Frustrating spins 1 on a triply bridged pair of tetrahedra

All 8 sites have spin s = 1. H = Σ J Sᵢ·Sⱼ over 15 bonds:
J = 1 on 1–2, 1–3, 1–4, 2–7, 3–6, 4–5, 5–8, 6–8, 7–8
J = x on 2–3, 2–4, 3–4, 5–6, 5–7, 6–7
As x rises from 0, bound the first point x* at which the ground state's total spin changes.

Bounds are rounded outwards (lower ones down, upper ones up), and the intercepts and slopes of the states' lines are rounded up.

Write H = A + xB. For x ≤ 0, Lieb–Mattis applies to the sublattices {1,5,6,7} and {2,3,4,8}, of spins 4×1 = 4 and 4×1 = 4, so S = 0. Let E be the lowest energy with S = 0, and F that of the other 8 sectors. Certified diagonalization (<0.1 s) gives, at x = 0:
S | multiplets | energy ≥ | slope ⟨B⟩ ≤
0 | 91 | −12.230 | 5.006
1 | 232 | −11.659 | 5.148
2 | 280 | −10.531 | 5.397
3 | 238 | −8.865 | 5.668
The 5 sectors left out have energy ≥ −6.646.

Split B into solvable pieces, with S(…) summing spins:
  0.5 S(2,3,4)² ≥ 0; likewise S(5,6,7)²
Subtract the squares' s(s+1) terms, 3×2 = 6. So B ≥ −6. By Weyl, F ≥ −11.659 − 6x while E's state at x = 0 gives E ≤ −12.229 + 5.006x, so x* ≥ 0.57/11.006 ≥ 0.0517.

E and F are concave, so they lie above their chords and below their states' lines ⟨A⟩ + x⟨B⟩. The spin holds while one of E's lines is under F's chords, and has changed once one of F's lines is under E's chords.
x = 2: E ≥ −14.752 with line −6.249 − 4.251x, and F ≥ −14.472 (S = 1) with line −5.573 − 4.448x.
  −12.229 + 5.006x minus F's chord is −0.57 at 0 and 12.255 at 2, so x* ≥ 2×0.57/12.825 ≥ 0.088.
x = 1: E ≥ −11.096 with line −8.359 − 2.735x, and F ≥ −10.6 (S = 1) with line −7.545 − 3.053x.
  −12.229 + 5.006x minus F's chord is −0.57 at 0 and 3.377 at 1, so x* ≥ 1×0.57/3.947 ≥ 0.14.
x = 0.5: E ≥ −10.47 with line −11.008 + 1.08x, and F ≥ −9.812 (S = 1) with line −10.332 + 1.042x.
  [0, 0.5] is safe: at worst, where two of E's lines meet at 1.221/3.926, −10.672 < −10.511.
  [0.5, 1] is safe: at worst, where two of E's lines meet at 2.649/3.815, −10.258 < −10.119.
  [1, 2] is safe: at worst, where two of E's lines meet at 2.11/1.516, −12.165 < −12.118.

So S = 0 for every x up to 2, and x* is larger, if it exists. Classical spins start to cant near 0.333. Further diagonalization finds a ground state with S = 0 at x = 3, 5 and 10.